Three lower bounds compared for a quadratic-plus-sextic potential on the line

(a) A particle on the line has H = −d²/dx² + V with V = 9x⁶ + x²/4 (ħ²/2m = 1). E₀ is its lowest energy. Bound E₀ by a solvable potential, by a factorization and by Temple's inequality.
(b) As in (a), with V = 9x⁶ + 9x².

Bounds are rounded outwards (lower ones down, upper ones up), and energy variances are rounded up. Gaps, percentages and ratios of misses come from the rounded numbers as printed.

(a) The ground state has no node, so work among even states. By symmetry all formulas are written for x > 0.

The harmonic potential V₀ = 4x² has levels eₙ = 2(4n + 1). Since
  V − V₀ + 1 = 9x⁶ − 15x²/4 + 1 = 9x²(x² − 1/3)² + 6(x² − 19/48)² + 23/384 ≥ 0
min–max gives E₀ ≥ 2 − 1 = 1.

For real W(x), integrating ‖ψ′ + Wψ‖² by parts gives H = A†A + U, with A = d/dx + W and U = V + W′ − W² (W(0) = 0 leaves no boundary term). As A†A ≥ 0, E₀ ≥ inf U, and a number lies under U if the difference can be written with no negative term. With W = kx³ + bx² + ax, U = (9 − k²)x⁶ − 2bkx⁵ − (2ak + b²)x⁴ − 2abx³ + (−a² + 3k + 1/4)x² + 2bx + a, and inf U is largest near a = 2.11, b = −0.670 and k = 2.40. For W = 37x³/16 − 9x²/16 + 33x/16,
  W′ = 111x²/16 − 9x/8 + 33/16 and W² = 1369x⁶/256 − 333x⁵/128 + 2523x⁴/256 − 297x³/128 + 1089x²/256
  U = 935x⁶/256 + 333x⁵/128 − 2523x⁴/256 + 297x³/128 + 751x²/256 − 9x/8 + 33/16
  U − 39/20 = (x − 1/5)²[(x − 4/5)²(935x²/256 + 317x/32 + 885403/305920) + (685783/305920)(x − 1013/1565)²] + 1573x/40000 + 671/800000 ≥ 0
so E₀ ≥ 39/20 = 1.95.

Let E₁ be the next level in this sector. The harmonic potential V₀ = 16x² has levels eₙ = 4(4n + 1). Since
  V − V₀ + 49/6 = 9x⁶ − 63x²/4 + 49/6 = 9x²(x² − 2/3)² + 12(x² − 79/96)² + 31/768 ≥ 0
min–max gives E₁ ≥ 20 − 49/6 = 71/6. If E₁ ≥ ρ, then (H − E₀)(H − ρ) ≥ 0, so a state of mean energy η < ρ and variance σ² gives Temple's bounds η − σ²/(ρ − η) ≤ E₀ ≤ η.

For ψ = φ = e^(−7x²/4), (H − 7/2)ψ = (9x⁶ − 12x²)φ. Averaging over the normalized φ², ⟨xⁿ⁺²⟩/⟨xⁿ⟩ = (n + 1)/7, so ⟨x²⟩ = 1/7, ⟨x⁴⟩ = 3/49, ⟨x⁶⟩ = 15/343, ⟨x⁸⟩ = 15/343 and ⟨x¹²⟩ = 1485/16807. Then
  (ψ, (H − 7/2)ψ) = ⟨9x⁶ − 12x²⟩ = 135/343 − 12/7 = −453/343
  ‖(H − 7/2)ψ‖² = ⟨81x¹² − 216x⁸ + 144x⁴⟩ = 120285/16807 − 3240/343 + 432/49 = 109701/16807
so η = 7/2 − 453/343 = 1495/686 and σ² = 109701/16807 − (453/343)² < 4.79. Thus E₀ ≥ 1495/686 − 4.79/(71/6 − 1495/686) > 1.683.

So 1.950 ≤ E₀ ≤ 2.180, a gap of 11% of the zero-point energy. Numerically (uncertified) E₀ ≈ 2.0271. On the same scale the lower bounds 1.000, 1.950 and 1.683 miss it by 51%, 3.8% and 17%, and the upper by 7.5%. Here the factorization comes 0.3441/0.0771 ≈ 4.5 times closer than Temple's inequality.

(b) The harmonic potential V₀ = 9x² has levels eₙ = 3(4n + 1). Since
  V − V₀ = 9x⁶ ≥ 0
min–max gives E₀ ≥ 3.

With W = bx³ + ax, U = (9 − b²)x⁶ − 2abx⁴ + (−a² + 3b + 9)x² + a, and inf U is largest near a = 3.27 and b = 1.00. For W = x³ + 13x/4,
  W′ = 3x² + 13/4 and W² = x⁶ + 13x⁴/2 + 169x²/16
  U = 8x⁶ − 13x⁴/2 + 23x²/16 + 13/4
  U − 13/4 = 8x⁶ − 13x⁴/2 + 23x²/16 = 8x²(x² − 13/32)² + 15x²/128 ≥ 0
so E₀ ≥ 13/4 = 3.25.

The harmonic potential V₀ = 16x² has levels eₙ = 4(4n + 1). Since
  V − V₀ + 5/2 = 9x⁶ − 7x² + 5/2 = 9x²(x² − 1/2)² + 9(x² − 37/72)² + 71/576 ≥ 0
min–max gives E₁ ≥ 20 − 5/2 = 35/2.

For ψ = φ = e^(−9x²/4), (H − 9/2)ψ = (9x⁶ − 45x²/4)φ. Averaging over the normalized φ², ⟨xⁿ⁺²⟩/⟨xⁿ⟩ = (n + 1)/9, so ⟨x²⟩ = 1/9, ⟨x⁴⟩ = 1/27, ⟨x⁶⟩ = 5/243, ⟨x⁸⟩ = 35/2187 and ⟨x¹²⟩ = 385/19683. Then
  (ψ, (H − 9/2)ψ) = ⟨9x⁶ − 45x²/4⟩ = 5/27 − 5/4 = −115/108
  ‖(H − 9/2)ψ‖² = ⟨81x¹² − 405x⁸/2 + 2025x⁴/16⟩ = 385/243 − 175/54 + 75/16 = 11785/3888
so η = 9/2 − 115/108 = 371/108 and σ² = 11785/3888 − (115/108)² < 1.9. Thus E₀ ≥ 371/108 − 1.9/(35/2 − 371/108) > 3.300.

So 3.300 ≤ E₀ ≤ 3.436, a gap of 4.1% of the zero-point energy. Numerically (uncertified) E₀ ≈ 3.3524. On the same scale the lower bounds 3.000, 3.250 and 3.300 miss it by 11%, 3.1% and 1.6%, and the upper by 2.5%. Here Temple's inequality comes 0.1024/0.0524 ≈ 2.0 times closer than the factorization.